Zero-point isotope shift between ⁴⁰Ca⁷⁸Se and ⁴⁰Ca⁸⁰Se

The ¹Σ⁺ state of ⁴⁰Ca⁷⁸Se, not rotating, is modelled in cm⁻¹ on the whole line by

H = −1.078538 d²/dx² + V, V = 25300y² + 100y³ − 900y⁴ − 500y⁵, y = 1 − e⁻ˣ < 1.

Here x = 1.3(r − 2.513) for a bond length r in Å, and the reduced mass 26.41483 u gives the kinetic coefficient K = 1.078538. V was fitted to CCSD(T)/def2-TZVPP energies from 2.22 to 2.80 Å (rms error 1 cm⁻¹ about its unrounded minimum) and made to keep a single well outside that range; the rounded numbers define H.

For ⁴⁰Ca⁸⁰Se (reduced mass 26.64076 u) V is the same and K = 1.069391. With E(K) the lowest eigenvalue, bound Δ = E(1.078538) − E(1.069391), and the rms spread of r in ⁴⁰Ca⁷⁸Se. All claims are about this model, not about experiment.

Bounds, including derived ones and any figure marked "at least", are rounded outwards (lower ones down, upper ones up). Percentages of Δ come from the printed bounds, and ⟨V⟩ is the printed upper bound less the kinetic energy.

Sturm's theorem gives V ≥ 24000y², a Morse curve, so at each K used below

E(K) ≥ √(24000K) − K/4.

This is 160.61 for ⁴⁰Ca⁷⁸Se and 159.93 for ⁴⁰Ca⁸⁰Se. The state exp(−px − be⁻ˣ) has kinetic energy Kp/2. For ⁴⁰Ca⁷⁸Se, p = 152.5 and b = 153 give 82.238523 and ⟨V⟩ ≈ 82.652121, so E ≤ 164.890644, with energy variance 0.03227. For ⁴⁰Ca⁸⁰Se, p = 153.3 and b = 153.8 give 81.968820 and ⟨V⟩ ≈ 82.222344, so E ≤ 164.191164, with energy variance 0.01175. From V ≥ 24000y², the next levels are at least 480.2 and 478.2. Temple's inequality subtracts 0.03227/315.31 and 0.01175/314.01, leaving the lower bounds 164.890541 and 164.191126.

Subtracting gives −3.6 ≤ Δ ≤ 5.0 with the Morse bound, which does not even fix the sign. But H is linear in K, so E(K) is concave, and the slope Δ/0.009147 lies between those of chords reaching a distance h further out on either side, to fictitious masses. Errors in E are then multiplied by 0.009147/h, while curvature costs more as h grows. With h = 0.5, the Morse formula gives E(1.578538) ≥ 194.24 and E(0.569391) ≥ 116.75, so

(194.24 − 164.890644)/0.5 ≤ Δ/0.009147 ≤ (164.191164 − 116.75)/0.5, or 0.53 ≤ Δ ≤ 0.87.

The table repeats this with three grades of bound on E, each also calculated at the fictitious masses. The last multiplies the trial state by a sextic in y (4 ms per mass), which gives [164.8905895, 164.8905896] and [164.1911454, 164.1911455] for the two real ones.

Δ from | Morse | Temple | Temple, 7 functions
subtraction | [−3.6, 5.0] | [0.69937, 0.69952] | [0.6994440, 0.6994442]
h = 0.5 | [0.53, 0.87] | [0.63, 0.82] | [0.63, 0.82]
h = 0.2 | [0.45, 0.92] | [0.668, 0.738] | [0.668, 0.738]
h = 0.04 | [−0.4, 1.7] | [0.691, 0.708] | [0.691, 0.708]
h = 0.01 | [−3.3, 4.6] | [0.6962, 0.7027] | [0.6963, 0.7026]
h = 0.002 | [−19, 21] | [0.6972, 0.7016] | [0.6976, 0.7013]

With the Morse bound, chords at h = 0.5 narrow the width from 1230% of Δ to 49%. With Temple's, subtraction (0.021% of Δ) beats the best chords (0.63%, at h = 0.002). With 7 functions, subtraction (2.9×10⁻⁵% of Δ) beats the best chords (0.53%, at h = 0.002). The table's best ends give 0.6994440 ≤ Δ ≤ 0.6994442 cm⁻¹. The harmonic rule √25300·(√1.078538 − √1.069391) = 0.701964 is too high by at least 0.0025; less the Morse term 0.009147/4 it is 0.699677, too high by at least 0.00023.

The slope dE/dK is ⟨−d²/dx²⟩. Chords to K = 1.078538 ± 0.001, with 11 functions, put it between 76.286 and 76.322, so Heisenberg's inequality gives Var x ≥ 1/(4·76.322). In the other direction, the sum rule Σₙ(Eₙ − E₀)|x₀ₙ|² = 1.078538 gives Var x ≤ 1.078538/(E₁ − E₀). From V ≥ 24000y², E₂ ≥ 797, and Lehmann's method with 10 functions proves E₁ − E₀ ≥ 328.115. Dividing by the scale 1.3 Å⁻¹, the rms spread of r in ⁴⁰Ca⁷⁸Se lies in [4.4025, 4.4103] pm. A grid solution has 4.4066 pm, with 0.33% of the sum rule beyond n = 1 (both uncertified). The harmonic value 4.39512 pm is too low by at least 0.0073 pm.

Gaps and ratios use the printed bounds unless stated. Intermediate decimals and uncertified values are each rounded from full precision.